Temple and Schur bounds for Fe₄ as a cubane

All 4 sites are Fe³⁺ (s = 5/2). H = Σ J Sᵢ·Sⱼ over 6 bonds (model values, cm⁻¹):
J = 80 on 1–2
J = 60 on 2–4
J = 50 on 2–3
J = 10 on 1–4, 3–4
J = 9 on 1–3
Bound E(S), the lowest energy of total spin S, and find the ground state's spin.

Bounds are rounded outwards (lower ones down, upper ones up), and the squared elements w and the terms of Schur's sum are rounded up. Errors and differences come from the printed numbers.

With S(…) summing spins, H is H₀ = 9 S₁·S₃ + 10 S(1,3)·S₄ + 60 S(1,3,4)·S₂ plus V = 20 S₁·S₂ − 10 S₂·S₃. If S(1,3) and S(1,3,4) have spins a and b, H₀ has Kambe's levels ε = −0.5 a(a+1) − 25 b(b+1) + 30 S(S+1) − 385. Piece by piece,
  20 S₁·S₂ ≥ −20×(5/2)×(5/2 + 1) = −175
  −10 S₂·S₃ ≥ −10×(5/2)×(5/2) = −62.5
So V ≥ −175 − 62.5 = −237.5.

By Weyl, a sector's nth level is at least its nth ε − 237.5; ρ is this bound for n = 2. Its first Kambe state has ⟨H⟩ = η ≥ E, where each bond of V adds J × projection factors × the dot product of the groups it joins. V's squared elements w to other states follow from 6j symbols, and only nonzero ones are listed. Temple gives E ≥ η − Σw/(ρ − η) if η < ρ. The Schur complement gives E ≥ L if L < ρ and Σ w/(ε − 237.5 − L) ≤ η − L.

S = 5, 21 multiplets: (a, b) = (5, 15/2) at ε = −1093.75, (5, 13/2) at −718.75, (4, 13/2) at −713.75, (5, 11/2) at −393.75, …
  η = −1093.75 + 20×(1/3)×(−85/4) − 10×(1/3)×(−85/4) = −13975/12, between −1164.584 and −1164.583, and ρ = −956.25.
  To (5, 13/2) at −718.75: w = (20 − 10)²×50/63 < 79.37
  To (4, 13/2) at −713.75: w = (20 + 10)²×50/21 < 2143
  Temple: E ≥ −1164.584 − 2222.37/208.333 ≥ −1175.26.
  Schur: L = −1174.55 works, as 79.37/218.3 + 2143/223.3 ≤ 0.364 + 9.597 = 9.961 ≤ 9.966.

S = 4, 24 multiplets: (a, b) = (5, 13/2) at ε = −1018.75, (4, 13/2) at −1013.75, (5, 11/2) at −693.75, (4, 11/2) at −688.75, …
  η = −1018.75 + 20×(14/39)×(−75/4) − 10×(14/39)×(−75/4) = −56475/52, between −1086.058 and −1086.057, and ρ = −1251.25.
  To (4, 13/2) at −1013.75: w = (20 + 10)²×1875/2704 < 624.1
  To (5, 11/2) at −693.75: w = (20 − 10)²×225/169 < 133.2
  To (4, 11/2) at −688.75: w = (20 + 10)²×350/169 < 1864
  Temple fails, as η ≥ ρ.
  Schur: L = −1255.09 works, as 624.1/3.84 + 133.2/323.84 + 1864/328.84 ≤ 162.527 + 0.412 + 5.669 = 168.608 ≤ 169.032.

S = 3, 24 multiplets: (a, b) = (5, 11/2) at ε = −933.75, (4, 11/2) at −928.75, (3, 11/2) at −924.75, (5, 9/2) at −658.75, …
  η = −933.75 + 20×(57/143)×(−65/4) − 10×(57/143)×(−65/4) = −43935/44, between −998.5228 and −998.5227, and ρ = −1166.25.
  To (4, 11/2) at −928.75: w = (20 + 10)²×1400/1089 < 1157.1
  To (5, 9/2) at −658.75: w = (20 − 10)²×189/121 < 156.2
  To (4, 9/2) at −653.75: w = (20 + 10)²×637/363 < 1579.4
  Temple fails, as η ≥ ρ.
  Schur: L = −1173.12 works, as 1157.1/6.87 + 156.2/276.87 + 1579.4/281.87 ≤ 168.428 + 0.5642 + 5.6033 = 174.5955 ≤ 174.5972. Weyl's −1171.25 is better.

Diagonalization certifies −1169.9993 ≤ E(5) ≤ −1169.9992. Errors from that upper end, relative to η − E ≈ −1164.583 + 1169.9992 = 5.4162, with Schur and Ritz keeping the lowest Kambe states exactly:
  Weyl: ≥ −1331.25 (2977%)
  Temple: ≥ −1175.26 (97.1%)
  1 state: ≥ −1174.55 (84%), ≤ −1164.583 (100%)
  2 states: ≥ −1174.26 (79%), ≤ −1164.78 (96.4%)
  3 states: ≥ −1170.048 (0.90%), ≤ −1169.87 (2.4%)
  5 states: ≥ −1170.044 (0.83%), ≤ −1169.88 (2.2%)
  9 states: ≥ −1169.9998 (0.011%), ≤ −1169.9975 (0.031%)
Second-order perturbation theory, −1164.583 − 79.37/375 − 2143/380 ≈ −1170.43, is too low by 8.0% of η − E.

For other spins Weyl gives E(2) ≥ −1076.25 from (5, 9/2), E(1) ≥ −971.25 from (5, 7/2), E(6) ≥ −971.25 from (5, 15/2), and no less for the rest. That leaves S = 3, 4 and 5 open. With every sector diagonalized, E(5) ≤ −1169.9992 and any other spin has E ≥ −1111.282, so 5 is lowest, by at least 58.7172 cm⁻¹.